# Ruling out fractional charges with products of consecutive integers: the valence electrons of the sulfonium ion with the three bonds at S each 8° out of plane

The sulfonium ion (H₃S⁺, SMILES [SH3+]), with the three bonds at S each 8° out of plane. Bond lengths in Å: S–H2, S–H3, S–H4 1.36. We keep 8 electrons in 7 atom-centred combinations of RHF/cc-pVDZ orbitals, and freeze the other 10. They are 1 = sp(S→H2), 2 = s(H2), 3 = sp(S→H3), 4 = s(H3), 5 = sp(S→H4), 6 = s(H4), 7 = sp(S). Only h_pp and the Coulomb integrals (pp|qq) are kept, with the mean field of the other repulsion integrals included in h.

H = Σ h_pq E_pq + ½ Σ (pq|rs) (E_pq E_rs − δ_qr E_ps), where E_pq = a†_p↑ a_q↑ + a†_p↓ a_q↓. It is defined by these rounded integrals, in units of 10 millihartree, with h_pq = h_qp and (pq|rs) = (qp|rs) = (rs|pq). Any others are zero.
h11 = −399, h22 = −296, h33 = −399, h44 = −296, h55 = −399, h66 = −296, h77 = −370
(11|11) = 64, (11|22) = 45, (11|33) = 49, (11|44) = 31, (11|55) = 49, (11|66) = 31, (11|77) = 47, (22|22) = 80, (22|33) = 31, (22|44) = 22, (22|55) = 31, (22|66) = 22, (22|77) = 32, (33|33) = 64, (33|44) = 45, (33|55) = 49, (33|66) = 31, (33|77) = 47, (44|44) = 80, (44|55) = 31, (44|66) = 22, (44|77) = 32, (55|55) = 64, (55|66) = 45, (55|77) = 47, (66|66) = 80, (66|77) = 32, (77|77) = 51

Proved bounds with decimals are rounded down, and the gaps between bounds come from the printed numbers. Means, estimates and other approximate numbers below are rounded one at a time, so a list of them can miss its exact total in the last digit, and one that shows as zero may just be small. The bounds and gains that are used to compare choices come from unrounded coefficients, so a proof with rounded ones can differ from them. Choices that are combined are tuned again together, so their gains do not simply add.

With no hopping, H depends only on the occupations n_p, which are 0, 1 or 2 and add up to 8:
H = Σ h_pp n_p + ½ Σ (pp|pp) n_p (n_p − 1) + Σ_{p<q} (pp|qq) n_p n_q.
Its lowest value E belongs to the best way of assigning whole electrons to the atoms' orbitals. Finding that is hard in general, and a lower bound that is to stay tight as a real molecule's bonds are pulled apart has to solve a problem of this type. The aim is to prove which assignment is best without listing them all.

## Letting the occupations be any real numbers

Eliminate n7 with the total, and complete the square in each of the others. The weights are all positive, and the constant that is left gives E ≥ −1784.04. All the squares vanish when every orbital has the same potential, as in electronegativity equalization, which happens at
n ≈ (1.59, 0.66, 1.59, 0.66, 1.59, 0.66, 1.26).

## A good assignment

Rounding these so as to keep their total gives the occupations 1111211, with the energy −1767. Now try moving one electron at a time.
From 1111211, the best moves change the energy by 0 for 5 → 1, 0 for 5 → 3, 1 for 5 → 7 and 1 for 6 → 7. None of them lowers it, so E ≤ −1767.

## Using that they are integers

Any sum q of occupations, with signs, is an integer, so (q − k)(q − k − 1) ≥ 0 for every integer k. Products of any two of the n_p and 2 − n_p are nonnegative too. We may subtract positive multiples of these from H, so long as its quadratic part stays positive, and complete the squares again. A product can help only if it is negative where the bound is now reached. And if the proof is to be exact, the product must be zero for the best assignment.

So in each round we use the unrounded occupations to evaluate (q − k)(q − k − 1) for every short sum q, with the k that makes it lowest, and every product of two of the n_p and 2 − n_p. Each table below has up to ten of the negative ones, picked to favour those that are short, strongly negative, and zero for our assignment. Rounding their tuned multiples can make the quadratic part negative, so we try five choices of safety margin and number of decimals, and keep the first whose bound rounds up to the highest integer.

## Round 1

With sums of up to four occupations, there are 560 products to choose from.

| product | its value there | gain, if it alone is added (computed) |
| --- | --- | --- |
| (n1 − 1)(n1 − 2) | −0.24 | 1.2 |
| (n3 − 1)(n3 − 2) | −0.24 | 1.2 |
| (n5 − 1)(n5 − 2) | −0.24 | 1.2 |
| (n7 − 1)(n7 − 2) | −0.19 | 0.4 |
| n2 (n2 − 1) | −0.22 | 3.0 |
| n4 (n4 − 1) | −0.22 | 3.0 |
| n6 (n6 − 1) | −0.22 | 3.0 |
| (n2 + n4 − 1)(n2 + n4 − 2) | −0.22 | 1.5 |
| (n2 + n6 − 1)(n2 + n6 − 2) | −0.22 | 1.5 |
| (n4 + n6 − 1)(n4 + n6 − 2) | −0.22 | 1.5 |

Each of these is zero for 1111211.

Tuning all the multiples together, and leaving out those that add little, subtract
3(n1 − 1)(n1 − 2) + 3(n3 − 1)(n3 − 2) + 3(n5 − 1)(n5 − 2) + 12.9 n2 (n2 − 1) + 12.9 n4 (n4 − 1) + 12.9 n6 (n6 − 1) + 4.9(n2 + n4 − 1)(n2 + n4 − 2) + 4.9(n2 + n6 − 1)(n2 + n6 − 2) + 4.9(n4 + n6 − 1)(n4 + n6 − 2)
Completing the squares exactly then gives E ≥ −1770.02.

## Round 2

With the best multiples the quadratic part becomes flat in some directions, so the bound is now reached on a whole line or plane, and what matters is a product's mean over a distribution there. The distribution that the products so far can't rule out has means and variances of about
(1.43, 0.87, 1.43, 0.87, 1.43, 0.87, 1.12) and (0.24, 0.11, 0.24, 0.11, 0.24, 0.11, 0.00).

| product | its mean there | gain, if it alone is added (computed) |
| --- | --- | --- |
| (n7 − 1)(n7 − 2) | −0.10 | 0.1 |
| (n1 + n2 − 2)(n1 + n2 − 3) | −0.18 | 0.3 |
| (n3 + n4 − 2)(n3 + n4 − 3) | −0.18 | 0.3 |
| (n5 + n6 − 2)(n5 + n6 − 3) | −0.18 | 0.3 |
| (n1 + n2 + n7 − 3)(n1 + n2 + n7 − 4) | −0.21 | 0.4 |
| (n3 + n4 + n7 − 3)(n3 + n4 + n7 − 4) | −0.21 | 0.4 |
| (n5 + n6 + n7 − 3)(n5 + n6 + n7 − 4) | −0.21 | 0.4 |
| (n1 + n2 + n3 + n4 − 4)(n1 + n2 + n3 + n4 − 5) | −0.21 | 0.4 |
| (n1 + n2 + n5 + n6 − 4)(n1 + n2 + n5 + n6 − 5) | −0.21 | 0.4 |
| (n3 + n4 + n5 + n6 − 4)(n3 + n4 + n5 + n6 − 5) | −0.21 | 0.4 |

Each of these is zero for 1111211.

Tuning all the multiples together, and leaving out those that add little, subtract in all
17 n2 (n2 − 1) + 18 n4 (n4 − 1) + 18 n6 (n6 − 1) + 3(n2 + n4 − 1)(n2 + n4 − 2) + 3(n2 + n6 − 1)(n2 + n6 − 2) + 2(n4 + n6 − 1)(n4 + n6 − 2) + 5(n1 + n2 − 2)(n1 + n2 − 3) + 5(n3 + n4 − 2)(n3 + n4 − 3) + 5(n5 + n6 − 2)(n5 + n6 − 3) + 2(n1 + n2 + n3 + n4 − 4)(n1 + n2 + n3 + n4 − 5) + 2(n1 + n2 + n5 + n6 − 4)(n1 + n2 + n5 + n6 − 5) + 2(n3 + n4 + n5 + n6 − 4)(n3 + n4 + n5 + n6 − 5)
Completing the squares exactly then gives E ≥ −1767.67.

## Result

Every assignment has an integer energy, so the bound can be rounded up. That proves that E = −1767 exactly for this Hamiltonian, and that no assignment is better than 1111211. Letting the occupations be any real numbers made the first bound too low by about 170 millihartree.

# The same method for 8 electrons in 6 orbitals of N-methylformamide with its C3–O bond stretched to 1.40 Å

N-methylformamide (C₂H₅NO, SMILES CNC=O, with its heavy atoms numbered from the left), with its C3–O bond stretched from 1.21 to 1.40 Å. Its heavy atoms lie in the xy plane. Bond lengths in Å: N–C3 1.34. We keep 8 electrons in 6 atom-centred combinations of RHF/6-31G orbitals, and freeze the other 24. They are 1 = sp(C3→O), 2 = sp(O→C3), 3 = pz(C3), 4 = pz(O), 5 = pz(N), 6 = p(O). Only h_pp and the Coulomb integrals (pp|qq) are kept, with the mean field of the other repulsion integrals included in h.

H = Σ h_pq E_pq + ½ Σ (pq|rs) (E_pq E_rs − δ_qr E_ps), where E_pq = a†_p↑ a_q↑ + a†_p↓ a_q↓. It is defined by these rounded integrals, in units of 5 millihartree, with h_pq = h_qp and (pq|rs) = (qp|rs) = (rs|pq). Any others are zero.
h11 = −706, h22 = −934, h33 = −602, h44 = −819, h55 = −503, h66 = −812
(11|11) = 158, (11|22) = 106, (11|33) = 122, (11|44) = 84, (11|55) = 63, (11|66) = 85, (22|22) = 204, (22|33) = 77, (22|44) = 154, (22|55) = 46, (22|66) = 151, (33|33) = 126, (33|44) = 66, (33|55) = 67, (33|66) = 66, (44|44) = 156, (44|55) = 42, (44|66) = 136, (55|55) = 139, (55|66) = 43, (66|66) = 147

With no hopping, H depends only on the occupations n_p, which are 0, 1 or 2 and add up to 8:
H = Σ h_pp n_p + ½ Σ (pp|pp) n_p (n_p − 1) + Σ_{p<q} (pp|qq) n_p n_q.
Its lowest value E belongs to the best way of assigning whole electrons to the atoms' orbitals.

## Letting the occupations be any real numbers

Eliminate n6 with the total, and complete the square in each of the others. The weights are all positive, and the constant that is left gives E ≥ −3343.77. All the squares vanish when every orbital has the same potential, as in electronegativity equalization, which happens at
n ≈ (0.78, 1.68, 0.89, 1.32, 1.75, 1.58).

## A good assignment

Rounding these so as to keep their total gives the occupations 121121, with the energy −3321. Now try moving one electron at a time.
From 121121, the best moves change the energy by 8 for 1 → 4, 2 for 1 → 6, 9 for 2 → 6 and 4 for 3 → 6. None of them lowers it, so E ≤ −3321.

## Round 1

With sums of up to four occupations, there are 302 products to choose from.

| product | its value there | gain, if it alone is added (computed) |
| --- | --- | --- |
| (n2 − 1)(n2 − 2) | −0.22 | 2.0 |
| (n4 − 1)(n4 − 2) | −0.22 | 1.3 |
| (n5 − 1)(n5 − 2) | −0.19 | 3.7 |
| (n6 − 1)(n6 − 2) | −0.24 | 2.0 |
| n1 (n1 − 1) | −0.17 | 0.8 |
| (n1 + n2 − 2)(n1 + n2 − 3) | −0.25 | 2.6 |
| (n1 + n5 − 2)(n1 + n5 − 3) | −0.25 | 2.7 |
| (n2 + n3 − 2)(n2 + n3 − 3) | −0.25 | 1.3 |
| (n2 + n5 − 3)(n2 + n5 − 4) | −0.25 | 2.6 |
| (n3 + n6 − 2)(n3 + n6 − 3) | −0.25 | 1.5 |

Each of these is zero for 121121.

Tuning all the multiples together, and leaving out those that add little, subtract
27(n5 − 1)(n5 − 2) + 7(n6 − 1)(n6 − 2) + 10(n1 + n2 − 2)(n1 + n2 − 3) + 5(n2 + n3 − 2)(n2 + n3 − 3)
Completing the squares exactly then gives E ≥ −3334.86.

## Round 2

With the best multiples the quadratic part becomes flat in some directions, so the bound is now reached on a whole line or plane, and what matters is a product's mean over a distribution there. The distribution that the products so far can't rule out has means and variances of about
(0.88, 1.44, 0.57, 1.28, 2.00, 1.83) and (0.04, 0.08, 0.03, 0.00, 0.00, 0.14).

| product | its mean there | gain, if it alone is added (computed) |
| --- | --- | --- |
| (n2 − 1)(n2 − 2) | −0.17 | 0.3 |
| (n4 − 1)(n4 − 2) | −0.20 | 0.9 |
| n3 (n3 − 1) | −0.22 | 0.7 |
| (n1 + n3 − 1)(n1 + n3 − 2) | −0.25 | 6.5 |
| (n1 − n2 + 1)(n1 − n2) | −0.24 | 0.2 |
| (n1 − n4 + 1)(n1 − n4) | −0.21 | 0.4 |
| (n2 + n6 − 3)(n2 + n6 − 4) | −0.19 | 0.4 |
| (n3 + n5 − 2)(n3 + n5 − 3) | −0.23 | 1.2 |
| (n4 + n5 − 3)(n4 + n5 − 4) | −0.20 | 0.7 |
| (n4 − n5 + 1)(n4 − n5) | −0.20 | 0.8 |

Each of these is zero for 121121.

Tuning all the multiples together, and leaving out those that add little, subtract in all
28(n5 − 1)(n5 − 2) + 8(n6 − 1)(n6 − 2) + 7(n1 + n2 − 2)(n1 + n2 − 3) + 5(n2 − 1)(n2 − 2) + 4(n4 − 1)(n4 − 2) + 30(n1 + n3 − 1)(n1 + n3 − 2) + 2(n1 − n4 + 1)(n1 − n4) + 8(n3 + n5 − 2)(n3 + n5 − 3)
Completing the squares exactly then gives E ≥ −3325.82.

## Round 3

With the best multiples the quadratic part becomes flat in some directions, so the bound is now reached on a whole line or plane, and what matters is a product's mean over a distribution there. The distribution that the products so far can't rule out has means and variances of about
(0.63, 1.89, 1.09, 1.08, 1.87, 1.44) and (0.09, 0.10, 0.13, 0.08, 0.11, 0.25).

| product | its mean there | gain, if it alone is added (computed) |
| --- | --- | --- |
| n1 (n1 − 1) | −0.14 | 0.2 |
| (n1 + n5 − 2)(n1 + n5 − 3) | −0.14 | 0.0 |
| (n2 + n6 − 3)(n2 + n6 − 4) | −0.18 | 0.0 |
| (n3 − n6 + 1)(n3 − n6) | −0.21 | 0.0 |
| (n4 + n6 − 2)(n4 + n6 − 3) | −0.15 | 0.3 |
| (n4 − n5 + 1)(n4 − n5) | −0.16 | 0.0 |
| (n5 + n6 − 3)(n5 + n6 − 4) | −0.12 | 0.0 |
| (n1 + n3 + n5 − 3)(n1 + n3 + n5 − 4) | −0.22 | 4.3 |
| (n1 + n5 − n2)(n1 + n5 − n2 − 1) | −0.23 | 0.1 |
| (n2 + n4 + n6 − 4)(n2 + n4 + n6 − 5) | −0.22 | 4.3 |

Each of these is zero for 121121.

Tuning all the multiples together, and leaving out those that add little, subtract in all
27(n5 − 1)(n5 − 2) + 8(n1 + n2 − 2)(n1 + n2 − 3) + 8(n2 − 1)(n2 − 2) + 18(n1 + n3 − 1)(n1 + n3 − 2) + 9(n3 + n5 − 2)(n3 + n5 − 3) + 39(n2 + n4 + n6 − 4)(n2 + n4 + n6 − 5)
Completing the squares exactly then gives E ≥ −3321.06.

## Result

Every assignment has an integer energy, so the bound can be rounded up. That proves that E = −3321 exactly for this Hamiltonian, and that no assignment is better than 121121. Letting the occupations be any real numbers made the first bound too low by about 114 millihartree.

# The same method for 8 electrons in 6 orbitals of N-methylformamide with its C3–O bond stretched to 1.60 Å

N-methylformamide (C₂H₅NO, SMILES CNC=O, with its heavy atoms numbered from the left), with its C3–O bond stretched from 1.21 to 1.60 Å. Its heavy atoms lie in the xy plane. Bond lengths in Å: N–C3 1.34. We keep 8 electrons in 6 atom-centred combinations of RHF/6-31G orbitals, and freeze the other 24. They are 1 = sp(C3→O), 2 = sp(O→C3), 3 = pz(O), 4 = pz(N), 5 = pz(C3), 6 = p(O). Only h_pp and the Coulomb integrals (pp|qq) are kept, with the mean field of the other repulsion integrals included in h.

H = Σ h_pq E_pq + ½ Σ (pq|rs) (E_pq E_rs − δ_qr E_ps), where E_pq = a†_p↑ a_q↑ + a†_p↓ a_q↓. It is defined by these rounded integrals, in units of 5 millihartree, with h_pq = h_qp and (pq|rs) = (qp|rs) = (rs|pq). Any others are zero.
h11 = −666, h22 = −861, h33 = −789, h44 = −488, h55 = −570, h66 = −786
(11|11) = 152, (11|22) = 90, (11|33) = 76, (11|44) = 62, (11|55) = 119, (11|66) = 76, (22|22) = 182, (22|33) = 148, (22|44) = 42, (22|55) = 67, (22|66) = 146, (33|33) = 154, (33|44) = 39, (33|55) = 60, (33|66) = 136, (44|44) = 140, (44|55) = 67, (44|66) = 40, (55|55) = 124, (55|66) = 60, (66|66) = 148

With no hopping, H depends only on the occupations n_p, which are 0, 1 or 2 and add up to 8:
H = Σ h_pp n_p + ½ Σ (pp|pp) n_p (n_p − 1) + Σ_{p<q} (pp|qq) n_p n_q.
Its lowest value E belongs to the best way of assigning whole electrons to the atoms' orbitals.

## Letting the occupations be any real numbers

Eliminate n6 with the total, and complete the square in each of the others. The weights are all positive, and the constant that is left gives E ≥ −3196.59. All the squares vanish when every orbital has the same potential, as in electronegativity equalization, which happens at
n ≈ (1.19, 1.52, 1.34, 1.73, 0.60, 1.62).

## A good assignment

Rounding these so as to keep their total gives the occupations 111212, with the energy −3170. Now try moving one electron at a time.
From 111212, the best moves change the energy by −2 for 5 → 1, 5 for 5 → 2, −4 for 6 → 2 and 3 for 6 → 3. Take 6 → 2.
From 121211, the best moves change the energy by 7 for 2 → 3, 4 for 2 → 6, 5 for 5 → 1 and 9 for 5 → 6. None of them lowers it, so E ≤ −3174.

## Round 1

With sums of up to four occupations, there are 302 products to choose from.

| product | its value there | gain, if it alone is added (computed) |
| --- | --- | --- |
| (n1 − 1)(n1 − 2) | −0.16 | 0.6 |
| (n2 − 1)(n2 − 2) | −0.25 | 3.4 |
| (n3 − 1)(n3 − 2) | −0.22 | 1.4 |
| (n4 − 1)(n4 − 2) | −0.20 | 4.3 |
| (n6 − 1)(n6 − 2) | −0.24 | 1.6 |
| n5 (n5 − 1) | −0.24 | 2.3 |
| (n1 + n3 − 2)(n1 + n3 − 3) | −0.25 | 1.5 |
| (n1 − n4 + 1)(n1 − n4) | −0.25 | 2.9 |
| (n4 + n5 − 2)(n4 + n5 − 3) | −0.22 | 1.9 |
| (n4 + n6 − 3)(n4 + n6 − 4) | −0.23 | 1.2 |

Each of these is zero for 121211.

Tuning all the multiples together, and leaving out those that add little, subtract
11(n2 − 1)(n2 − 2) + 5(n3 − 1)(n3 − 2) + 32(n4 − 1)(n4 − 2) + 5(n6 − 1)(n6 − 2) + 11(n4 + n5 − 2)(n4 + n5 − 3)
Completing the squares exactly then gives E ≥ −3185.37.

## Round 2

With the best multiples the quadratic part becomes flat in some directions, so the bound is now reached on a whole line or plane, and what matters is a product's mean over a distribution there. The distribution that the products so far can't rule out has means and variances of about
(1.47, 1.50, 1.05, 2.00, 0.09, 1.89) and (0.06, 0.25, 0.05, 0.00, 0.05, 0.10).

| product | its mean there | gain, if it alone is added (computed) |
| --- | --- | --- |
| (n1 − 1)(n1 − 2) | −0.19 | 0.5 |
| (n1 + n4 − 3)(n1 + n4 − 4) | −0.21 | 0.6 |
| (n1 + n5 − 1)(n1 + n5 − 2) | −0.25 | 5.7 |
| (n1 − n3)(n1 − n3 − 1) | −0.24 | 0.6 |
| (n1 − n6 + 1)(n1 − n6) | −0.24 | 0.5 |
| (n2 + n3 − 2)(n2 + n3 − 3) | −0.17 | 0.3 |
| (n2 + n6 − 3)(n2 + n6 − 4) | −0.20 | 0.4 |
| (n1 + n4 + n5 − 3)(n1 + n4 + n5 − 4) | −0.25 | 10.8 |
| (n2 + n3 + n6 − 4)(n2 + n3 + n6 − 5) | −0.25 | 10.8 |
| (n2 + n3 − n5 − 2)(n2 + n3 − n5 − 3) | −0.25 | 0.6 |

Each of these is zero for 121211.

Tuning all the multiples together, and leaving out those that add little, subtract in all
9(n2 − 1)(n2 − 2) + 4(n3 − 1)(n3 − 2) + 38(n4 − 1)(n4 − 2) + 5(n6 − 1)(n6 − 2) + 13(n4 + n5 − 2)(n4 + n5 − 3) + 23(n1 + n5 − 1)(n1 + n5 − 2) + 27(n2 + n3 + n6 − 4)(n2 + n3 + n6 − 5)
Completing the squares exactly then gives E ≥ −3174.94.

## Result

Every assignment has an integer energy, so the bound can be rounded up. That proves that E = −3174 exactly for this Hamiltonian, and that no assignment is better than 121211. Letting the occupations be any real numbers made the first bound too low by about 113 millihartree.

# The same method for 8 electrons in 6 orbitals of N-methylformamide with its C3–O bond stretched to 1.90 Å

N-methylformamide (C₂H₅NO, SMILES CNC=O, with its heavy atoms numbered from the left), with its C3–O bond stretched from 1.21 to 1.90 Å. Its heavy atoms lie in the xy plane. Bond lengths in Å: N–C3 1.34. We keep 8 electrons in 6 atom-centred combinations of RHF/6-31G orbitals, and freeze the other 24. They are 1 = sp(C3→O), 2 = p(O→C3), 3 = pz(O), 4 = pz(N), 5 = pz(C3), 6 = p(O). Only h_pp and the Coulomb integrals (pp|qq) are kept, with the mean field of the other repulsion integrals included in h.

H = Σ h_pq E_pq + ½ Σ (pq|rs) (E_pq E_rs − δ_qr E_ps), where E_pq = a†_p↑ a_q↑ + a†_p↓ a_q↓. It is defined by these rounded integrals, in units of 5 millihartree, with h_pq = h_qp and (pq|rs) = (qp|rs) = (rs|pq). Any others are zero.
h11 = −621, h22 = −794, h33 = −758, h44 = −469, h55 = −538, h66 = −757
(11|11) = 145, (11|22) = 74, (11|33) = 66, (11|44) = 61, (11|55) = 115, (11|66) = 66, (22|22) = 165, (22|33) = 143, (22|44) = 38, (22|55) = 56, (22|66) = 142, (33|33) = 155, (33|44) = 36, (33|55) = 52, (33|66) = 138, (44|44) = 141, (44|55) = 67, (44|66) = 36, (55|55) = 123, (55|66) = 52, (66|66) = 152

With no hopping, H depends only on the occupations n_p, which are 0, 1 or 2 and add up to 8:
H = Σ h_pp n_p + ½ Σ (pp|pp) n_p (n_p − 1) + Σ_{p<q} (pp|qq) n_p n_q.
Its lowest value E belongs to the best way of assigning whole electrons to the atoms' orbitals.

## Letting the occupations be any real numbers

Eliminate n6 with the total, and complete the square in each of the others. The weights are all positive, and the constant that is left gives E ≥ −3045.18. All the squares vanish when every orbital has the same potential, as in electronegativity equalization, which happens at
n ≈ (1.39, 1.53, 1.31, 1.65, 0.61, 1.52).

## A good assignment

Rounding these so as to keep their total gives the occupations 121211, with the energy −3023. Now try moving one electron at a time.
From 121211, the best moves change the energy by 6 for 2 → 3, 3 for 2 → 6, 13 for 3 → 6 and −1 for 5 → 1. Take 5 → 1.
From 221201, the best moves change the energy by 1 for 1 → 5, 2 for 2 → 3, −1 for 2 → 6 and 13 for 3 → 6. Take 2 → 6.
From 211202, the best moves change the energy by 5 for 1 → 5, 14 for 3 → 2, 1 for 6 → 2 and 3 for 6 → 3. None of them lowers it, so E ≤ −3025.

## Round 1

With sums of up to four occupations, there are 302 products to choose from.

| product | its value there | gain, if it alone is added (computed) |
| --- | --- | --- |
| (n1 − 1)(n1 − 2) | −0.24 | 2.6 |
| (n2 − 1)(n2 − 2) | −0.25 | 2.7 |
| (n3 − 1)(n3 − 2) | −0.21 | 1.1 |
| (n4 − 1)(n4 − 2) | −0.23 | 7.5 |
| (n6 − 1)(n6 − 2) | −0.25 | 2.7 |
| n5 (n5 − 1) | −0.24 | 2.3 |
| (n1 + n3 − 2)(n1 + n3 − 3) | −0.21 | 0.6 |
| (n3 − n4 + 1)(n3 − n4) | −0.22 | 1.1 |
| (n3 − n5)(n3 − n5 − 1) | −0.21 | 0.6 |
| (n4 + n5 − 2)(n4 + n5 − 3) | −0.19 | 1.2 |

Each of these is zero for 211202.

Tuning all the multiples together, and leaving out those that add little, subtract
11(n1 − 1)(n1 − 2) + 6(n2 − 1)(n2 − 2) + 37(n4 − 1)(n4 − 2) + 8(n6 − 1)(n6 − 2) + 5(n3 − n4 + 1)(n3 − n4) + 5(n4 + n5 − 2)(n4 + n5 − 3)
Completing the squares exactly then gives E ≥ −3029.88.

## Round 2

With the best multiples the quadratic part becomes flat in some directions, so the bound is now reached on a whole line or plane, and what matters is a product's mean over a distribution there. The distribution that the products so far can't rule out has means and variances of about
(1.40, 1.70, 1.00, 2.00, 0.32, 1.58) and (0.24, 0.21, 0.00, 0.00, 0.21, 0.24).

| product | its mean there | gain, if it alone is added (computed) |
| --- | --- | --- |
| (n1 + n5 − 1)(n1 + n5 − 2) | −0.20 | 2.1 |
| (n1 − n6 + 1)(n1 − n6) | −0.15 | 0.1 |
| (n2 + n6 − 3)(n2 + n6 − 4) | −0.20 | 0.3 |
| (n2 − n5 − 1)(n2 − n5 − 2) | −0.23 | 0.3 |
| (n1 + n3 + n5 − 2)(n1 + n3 + n5 − 3) | −0.20 | 0.2 |
| (n1 + n4 + n5 − 3)(n1 + n4 + n5 − 4) | −0.20 | 4.6 |
| (n2 + n3 + n6 − 4)(n2 + n3 + n6 − 5) | −0.20 | 4.6 |
| (n2 + n3 − n5 − 2)(n2 + n3 − n5 − 3) | −0.23 | 0.3 |
| (n2 + n4 + n6 − 5)(n2 + n4 + n6 − 6) | −0.20 | 0.2 |
| (n2 + n4 − n5 − 3)(n2 + n4 − n5 − 4) | −0.23 | 0.2 |

Each of these is zero for 211202.

Tuning all the multiples together, and leaving out those that add little, subtract in all
5(n1 − 1)(n1 − 2) + 7(n2 − 1)(n2 − 2) + 24(n4 − 1)(n4 − 2) + 8(n6 − 1)(n6 − 2) + 5(n3 − n4 + 1)(n3 − n4) + 7(n4 + n5 − 2)(n4 + n5 − 3) + 38(n2 + n3 + n6 − 4)(n2 + n3 + n6 − 5)
Completing the squares exactly then gives E ≥ −3025.63.

## Result

Every assignment has an integer energy, so the bound can be rounded up. That proves that E = −3025 exactly for this Hamiltonian, and that no assignment is better than 211202. Letting the occupations be any real numbers made the first bound too low by about 101 millihartree.